A two-dimensional electron and a repulsive charge in a magnetic field, with a flux line: moment bounds

In effective atomic units H = ½(p + A)² + 1/r in the continuum plane, with A_φ = 2r + (1/3)/r and no spin. Enclose E, the lowest level that goes as e^(imφ) with m = −2 and vanishes at the origin.

Bounds are rounded outwards (lower ones down, upper ones up). Gaps and percentages come from the printed numbers.

The radial potential is (25/18)/r² + 1/r − 10/3 + 2r². Without the charge, the lowest radial function is g = r^(5/3) exp(−r²), at 2. Write E = 2 − b. Then b < 0, and g as a trial gives b ≥ −1.02 > −2.

The true radial function ψ is positive, so μⱼ = ∫rʲgψ dr are moments of a positive measure. Testing the equation against rʲg gives (b + 2j)μⱼ₊₁ = −μⱼ + ½j(j + 10/3)μⱼ₋₁. From μ₀ = 1,
  μ₁ = −1/b
  μ₂ = (−μ₁ + (13/6)μ₀)/(b + 2) = (6 + 13b)/[6b(2 + b)]
  μ₃ = (−μ₂ + (16/3)μ₁)/(b + 4) = (−70 − 45b)/[6b(2 + b)(4 + b)]
  μ₄ = (−μ₃ + (19/2)μ₂)/(b + 6) = (596 + 1192b + 247b²)/[12b(2 + b)(4 + b)(6 + b)]
  μ₅ = (−μ₄ + (44/3)μ₃)/(b + 8) = (−38748 − 33496b − 4701b²)/[36b(2 + b)(4 + b)(6 + b)(8 + b)]
  μ₆ = (−μ₅ + (125/6)μ₄)/(b + 10) = (673496 + 1333492b + 405402b² + 30875b³)/[72b(2 + b)(4 + b)(6 + b)(8 + b)(10 + b)]

So every Hankel determinant of the moments is positive. Each is cleared of positive factors here, and solved within the interval left so far.
  μ₀μ₂ − μ₁²: −12 + 13b² > 0, so b ≤ −0.96076.
  μ₁μ₃ − μ₂²: 696 + 300b − 562b² − 169b³ > 0, so b ≥ −1.0033.
  3×3, from μ₀ to μ₄: −12384 + 18000b + 54336b² + 1032b³ − 37286b⁴ − 16339b⁵ − 1859b⁶ > 0, so b ≤ −0.98789.
  3×3, from μ₁ to μ₅: 34576704 + 59782464b + 11108112b² − 38936112b³ − 35976916b⁴ − 12954644b⁵ − 2060713b⁶ − 119145b⁷ > 0, so b ≥ −0.98917.
  4×4, from μ₀ to μ₆: 229912445952 + 691016610816b + 312750671616b² − 938750985216b³ − 1183490457984b⁴ − 194808928896b⁵ + 473556910240b⁶ + 397625766656b⁷ + 151160975684b⁸ + 32585674292b⁹ + 4081656047b¹⁰ + 276374852b¹¹ + 7805941b¹² > 0, so b ≤ −0.98866.

To illustrate, take b a little off the final result. At b = −1, μ₁ to μ₅ are 1.00000, 1.16667, 1.38889, 1.93889 and 2.63307, and the matrix from μ₁ has pivots 1.00, 0.0278 and −2.9. At b = −0.98, μ₁ to μ₄ are 1.020408, 1.123783, 1.429932 and 1.841834, and the matrix from μ₀ has pivots 1.00, 0.0826 and −0.39. So both are excluded.

Exact root isolation continues this, with abs(b) taken at the last upper bound:
last moment | degree in b | b ≥ | b ≤ | gap/abs(b) | seconds
μ₂ | 2 | −1.020 | −0.960 | 0.061 | <0.001
μ₃ | 3 | −1.004 | −0.960 | 0.045 | 0.001
μ₄ | 6 | −1.004 | −0.987 | 0.017 | 0.003
μ₅ | 7 | −0.9892 | −0.9878 | 0.0014 | 0.003
μ₆ | 12 | −0.98917 | −0.98866 | 5.2e-4 | 0.006
μ₇ | 14 | −0.988720 | −0.988664 | 5.7e-5 | 0.008
μ₈ | 20 | −0.988720 | −0.988698 | 2.2e-5 | 0.02
μ₉ | 22 | −0.9887015 | −0.9886986 | 2.9e-6 | 0.02
μ₁₀ | 30 | −0.9887015 | −0.9887003 | 1.2e-6 | 0.04
μ₁₁ | 33 | −0.98870057 | −0.98870039 | 1.8e-7 | 0.04
So 2.98870039 ≤ E ≤ 2.98870057. First-order theory gives b ≈ −√2·Γ(13/6)/Γ(8/3) ≈ −1.0173, which overstates the repulsion by 2.9%.